Sums of squares for a spin-½ chain with XIZ, ZIX, XZ, ZX and X terms

Each site n ∈ ℤ has a spin ½, with Pauli matrices Xₙ, Yₙ, Zₙ, and

H = Σₙ [XₙZₙ₊₂ + ZₙXₙ₊₂ + 0.5 (XₙZₙ₊₁ + ZₙXₙ₊₁ + Xₙ)].

Bound the ground-state energy per site, e, by writing H as a constant plus squares.

Bounds are rounded outwards (lower ones down, upper ones up). Gaps come from the printed numbers, unless stated otherwise.

Term by term, e ≥ −3.5. Anticommuting terms do better, with a term shared among its translates where that helps: (0.5X₁Z₂ + 0.5X₂)² = 0.5, (0.5X₁Z₃ + 0.5X₃Z₅)² = 0.5, (0.25Z₁X₂ + 0.25Z₂X₃)² = 0.125 and (0.5Z₁X₃ + 0.5Z₃X₅)² = 0.5, so e ≥ −√0.5 − √0.5 − √0.125 − √0.5 ≥ −2.475.

A square A†A has a nonnegative mean, and a Pauli string's lies in [−1, 1]. Write ≃ for equality once summed over translates.
A = 2 + X₃ + 2X₁Z₃ has A†A = 9 + 4X₃ + 8X₁Z₃ ≃ 9 + 4X₁ + 8X₁Z₃.
B = 5 − iY₁ + 2X₂Z₃ + 2Z₃X₄ + 4Z₁X₃ has B†B = 50 + 20X₂Z₃ + 20Z₃X₄ − 8X₁X₃ + 40Z₁X₃ + 8X₂X₄ ≃ 50 + 20X₁Z₂ + 20Z₁X₂ + 40Z₁X₃.
The summand of H is then ≃ 0.125 A†A + 0.025 B†B − 2.375, so e ≥ −2.375.

A better choice:
C = 10 + 4X₃ − 2Z₃ + 3X₂Z₃ + 3Z₃X₄ − 3Y₁Y₃ + 4X₃Z₅ + Z₃X₅ has C†C = 164 − 12X₂ + 80X₃ − 40Z₃ − 12X₄ − 4X₅ + 32Z₅ + 60X₂Z₃ + 60Z₃X₄ + 6X₄X₅ − 60Y₁Y₃ + 18X₂X₄ + 80X₃Z₅ + 8Y₃Y₅ + 20Z₃X₅ + 6X₂X₅ ≃ 164 + 52X₁ − 8Z₁ + 6X₁X₂ + 60X₁Z₂ + 60Z₁X₂ + 18X₁X₃ + 80X₁Z₃ − 52Y₁Y₃ + 20Z₁X₃ + 6X₁X₄.
D = 4 + Z₃ − 2X₂Z₃ − 2Z₃X₄ + 8X₁Z₃ + 7Y₁Y₃ + 5Z₁X₃ has D†D = 163 + 16X₁ − 4X₂ + 8Z₃ − 4X₄ − 32X₁X₂ − 16X₂Z₃ − 16Z₃X₄ + 134X₁Z₃ + 136Y₁Y₃ + 152Z₁X₃ + 8X₂X₄ − 32X₁X₄ ≃ 163 + 8X₁ + 8Z₁ − 32X₁X₂ − 16X₁Z₂ − 16Z₁X₂ + 8X₁X₃ + 134X₁Z₃ + 136Y₁Y₃ + 152Z₁X₃ − 32X₁X₄.
E = 11 − 4iY₁ + 2X₃ − Z₃ + 2X₂Z₃ + 2Z₃X₄ + 3Y₁Y₃ + 10Z₁X₃ + 3Z₃X₅ has E†E = 268 + 40Z₁ − 4X₂ + 44X₃ − 22Z₃ − 4X₄ − 6X₅ + 44X₂Z₃ + 44Z₃X₄ + 12X₄X₅ − 80X₁X₃ + 60X₁Z₃ + 66Y₁Y₃ + 220Z₁X₃ + 8X₂X₄ + 66Z₃X₅ + 12X₂X₅ ≃ 268 + 30X₁ + 18Z₁ + 12X₁X₂ + 44X₁Z₂ + 44Z₁X₂ − 72X₁X₃ + 60X₁Z₃ + 66Y₁Y₃ + 286Z₁X₃ + 12X₁X₄.
The summand of H is then ≃ 0.00735 C†C + 0.00184 D†D + 0.00201 E†E − 2.044 + 0.04278 X₁ + 0.0079 Z₁ − 0.00934 X₁X₂ − 0.0023 X₁X₃ + 0.04484 X₁Z₃ − 0.0007 Y₁Y₃ − 0.00154 Z₁X₃ − 0.00934 X₁X₄, so e ≥ −2.16274, after subtracting the sizes of the leftover strings.

Matrix-product states of bond dimension χ give e ≤ −1.929 (χ = 2), −1.9828 (χ = 4) and −1.9830 (χ = 8 to 32). From its unrounded means, the best has ⟨C†C⟩ = 10.4, ⟨D†D⟩ = 12 and ⟨E†E⟩ = 11.4. With their weights these contribute 0.076 + 0.022 + 0.023 = 0.121 to its excess of about 0.180 over −2.16274, and the leftover strings the rest. The best product state found has −1.8634, which puts the correlation energy at about 0.1196. Gaps to −1.9830 below are fractions of that.

A semidefinite program finds the best squares built from all strings, of limited length, in a window of sites, with leftover terms of H bounded by their size:

most factors | most sites spanned | window | strings | e ≥ | gap | time
1 | 1 | 4 | 13 | −2.587 | 505% | 0.01 s
1 | 1 | 12 | 37 | −2.576 | 496% | 0.02 s
2 | 2 | 4 | 40 | −2.249 | 222% | 0.02 s
2 | 2 | 10 | 112 | −2.172 | 158% | 0.3 s
2 | 3 | 6 | 100 | −2.003 | 17% | 0.2 s
3 | 3 | 4 | 112 | −2.249 | 222% | 0.1 s
3 | 3 | 6 | 208 | −2.003 | 17% | 2 s
2 | 3 | 10 | 184 | −1.9858 | 2.3% | 2 s

So −1.9858 ≤ e ≤ −1.9830. The lower bound comes from the row (2, 3, 10), by a separate certificate that is not printed. The row (2, 3, 6) falls from −2.003 to −2.005 when the squares may not use Zₙ anywhere, −2.004 without Xₙ and −2.004 without Yₙ. Dropping the identity, XₙYₙ₊₂, YₙXₙ₊₂, XₙZₙ₊₂ or ZₙXₙ₊₂ alone widens its unrounded gap by under 2%. Other strings, which it uses no more than these, were not tested.

uncertified mean | best row's optimum | trial state
XₙZₙ₊₂ | −0.580 | −0.576
ZₙXₙ₊₂ | −0.580 | −0.576
XₙZₙ₊₁ | −0.476 | −0.478
ZₙXₙ₊₁ | −0.476 | −0.478
Xₙ | −0.698 | −0.705
Zₙ | 0.632 | 0.637
XₙXₙ₊₁ | 0.470 | 0.475
XₙXₙ₊₂ | 0.415 | 0.423
YₙYₙ₊₂ | 0.207 | 0.201